Ground-state bootstrap of a loop of three Josephson junctions

Superconducting islands 1 and 2 and the ground, 0, are joined by the junctions 1–0, 1–2 (area 0.5) and 2–0 (area 0.75). A junction of the default area, 1, has capacitance C and Josephson energy 3, in units of e²/2C. A further capacitance 2C joins 1–2. H = 4nᵀc⁻¹n + V, where c is the capacitance matrix in units of C, nⱼ = −i ∂/∂φⱼ counts Cooper pairs, with no cut-off, and
  V = −3 cos φ₁ − 2.25 cos φ₂ − 1.5 cos(φ₁ − φ₂).
Bound the ground energy E₀ on both sides.

Bounds, including derived ones, are rounded outwards (lower ones down, upper ones up). Gaps and growth factors come from the printed numbers.

Here c = [3.5, −2.5; −2.5, 3.25], so the charging energy is (104n₁² + 160n₁n₂ + 112n₂²)/41. The ground state is invariant under (φ₁, φ₂) → (−φ₁, −φ₂). For an angle θ, write i[H, θ] = 2κm with [θ, m] = i, and V′ = i[m, V]. The stationarity of m sin tθ is the recursion 2κt⟨m cos tθ m⟩ = ⟨V′ sin tθ⟩ − ½κt³⟨cos tθ⟩. For instance, at t = 1:
  θ = φ₁: κ = 104/41, m = (13n₁ + 10n₂)/13, V′ = (78 sin φ₁ + 45 sin φ₂ + 9 sin(φ₁ − φ₂))/26
    ⟨m cos θ m⟩ = (3198 − 2704⟨cos φ₁⟩ + 369⟨cos φ₂⟩ − 3198⟨cos 2φ₁⟩ − 1845⟨cos(φ₁ + φ₂)⟩ + 1845⟨cos(φ₁ − φ₂)⟩ − 369⟨cos(2φ₁ − φ₂)⟩)/10816
  θ = φ₁ − φ₂: κ = 56/41, m = (3n₁ − 4n₂)/7, V′ = (18 sin φ₁ − 18 sin φ₂ + 21 sin(φ₁ − φ₂))/14
    ⟨m cos θ m⟩ = (861 + 738⟨cos φ₁⟩ + 738⟨cos φ₂⟩ − 784⟨cos(φ₁ − φ₂)⟩ − 738⟨cos(2φ₁ − φ₂)⟩ − 738⟨cos(φ₁ − 2φ₂)⟩ − 861⟨cos(2φ₁ − 2φ₂)⟩)/3136
  θ = φ₂: κ = 112/41, m = (5n₁ + 7n₂)/7, V′ = (60 sin φ₁ + 63 sin φ₂ − 12 sin(φ₁ − φ₂))/28
    ⟨m cos θ m⟩ = (2583 + 492⟨cos φ₁⟩ − 3136⟨cos φ₂⟩ − 2460⟨cos(φ₁ + φ₂)⟩ + 2460⟨cos(φ₁ − φ₂)⟩ − 2583⟨cos 2φ₂⟩ − 492⟨cos(φ₁ − 2φ₂)⟩)/12544

For a real periodic F, H is the local energy ε = (H exp F)/exp F plus a positive form in the operators ∂ⱼ − ∂ⱼF. Take
  F = 0.55 cos φ₁ + 0.41 cos φ₂ + 0.67 cos(φ₁ − φ₂)
  ∂₁F = −0.55 sin φ₁ − 0.67 sin(φ₁ − φ₂)
  ∂₂F = −0.41 sin φ₂ + 0.67 sin(φ₁ − φ₂)
  ε = (−94282 − 186476 cos φ₁ − 137935 cos φ₂ + 39325 cos 2φ₁ + 45100 cos(φ₁ + φ₂) − 105050 cos(φ₁ − φ₂) + 23534 cos 2φ₂ + 22110 cos(2φ₁ − φ₂) + 21976 cos(φ₁ − 2φ₂) + 31423 cos(2φ₁ − 2φ₂))/102500
A sum of squares proves ε ≥ −3.62, so E₀ ≥ −3.62. With more harmonics,
  F = 0.72 cos φ₁ + 0.42 cos φ₂ − 0.03 cos 2φ₁ − 0.02 cos(φ₁ + φ₂) + 0.81 cos(φ₁ − φ₂) − 0.05 cos(2φ₁ − 2φ₂)
  ε = (−139371 − 132252 cos φ₁ − 141393 cos φ₂ + 36516 cos 2φ₁ + 44596 cos(φ₁ + φ₂) − 90042 cos(φ₁ − φ₂) + 24012 cos 2φ₂ − 11232 cos 3φ₁ − 11664 cos(2φ₁ + φ₂) + 43392 cos(2φ₁ − φ₂) − 4032 cos(φ₁ + 2φ₂) + 31536 cos(φ₁ − 2φ₂) + 468 cos 4φ₁ + 552 cos(3φ₁ + φ₂) − 2956 cos(3φ₁ − φ₂) + 188 cos(2φ₁ + 2φ₂) + 17927 cos(2φ₁ − 2φ₂) + 40 cos(φ₁ − 3φ₂) − 4320 cos(3φ₁ − 2φ₂) − 3360 cos(2φ₁ − 3φ₂) + 360 cos(4φ₁ − 2φ₂) − 11340 cos(3φ₁ − 3φ₂) + 700 cos(4φ₁ − 4φ₂))/102500
Now ε ≥ −3.46, so E₀ ≥ −3.46.

At level L, an operator O combines products of up to L of V's exponentials, and of up to L − 1 with one nⱼ. Every state has ⟨O†O⟩ ≥ 0, and the ground state is stationary and has ⟨O†[H, O]⟩ ≥ 0 too. The least and greatest ⟨H⟩ that they allow bound E₀, by exactly checked semidefinite duals. The gap is from the lower bound to the best trial energy, relative to the energy gained from V, −E₀ ≈ 3.22.

L | operators | lower, from ⟨O†O⟩ alone | lower | upper | gap | seconds
1 | 9 | −3.63 | −3.54 | none | 0.098 | 0.06
2 | 33 | −3.263 | −3.2329 | −2.26 | 0.0026 | 0.3
3 | 75 | −3.2318 | −3.224663 | −3.09 | 1.8×10⁻⁵ | 5

Trial states give E₀ ≤ −2.62 (a product state) and E₀ ≤ −3.224606 (all |nⱼ| ≤ 15). With constraints left out at level 2:

restriction | lower | distance from the best trial energy grows by
no exponential multiplies an nⱼ | −3.316 | ×11
only multiples of one term's angle | −3.237 | ×1.5
⟨O†[H, O]⟩ ≥ 0 only at level 1, stationarity kept | −3.261 | ×4.4
no new operator uses φ₁ | −3.256 | ×3.8
no new operator uses φ₂ | −3.246 | ×2.6

The constraints bound other means too. The last two columns are uncertified.

mean of | certified at level 2, with ⟨H⟩ ≤ the trial energy | an optimum of ⟨O†O⟩ ≥ 0 at level 1 | product state
cos φ₁ | [0.709, 0.724] | 0.72 | 0.71
cos(φ₁ − φ₂) | [0.738, 0.752] | 0.75 | 0.46
cos φ₂ | [0.677, 0.693] | 0.69 | 0.66
n₁² | [0.558, 0.588] | 0.44 | 0.35
n₁n₂ | [−0.330, −0.304] | −0.25 | 0 within 10⁻⁴
n₂² | [0.486, 0.518] | 0.39 | 0.28

O = −0.1 sin φ₁ + 0.1 sin φ₂ − sin(φ₁ − φ₂) has zero mean, ⟨O[H, O]⟩ ≤ 1.065 and ⟨O²⟩ ≥ 0.403, so E₁ − E₀ ≤ 2.643 (diagonalization gives 2.349). With a flux phase of π/2 on junction 1–2 instead, level 2 and a trial state put E₀ in [−2.6583, −2.6523], higher by at least 0.566. With a flux phase of π on junction 1–2 instead, level 2 and a trial state put E₀ in [−1.6029, −1.6010], higher by at least 1.62. Second-order perturbation theory gives −3.524, which is provably too low. The harmonic approximation min V + ½Σω, with min V ≈ −6.75 and ω ≈ 2.76, 4.90, gives −2.92, which is provably too high.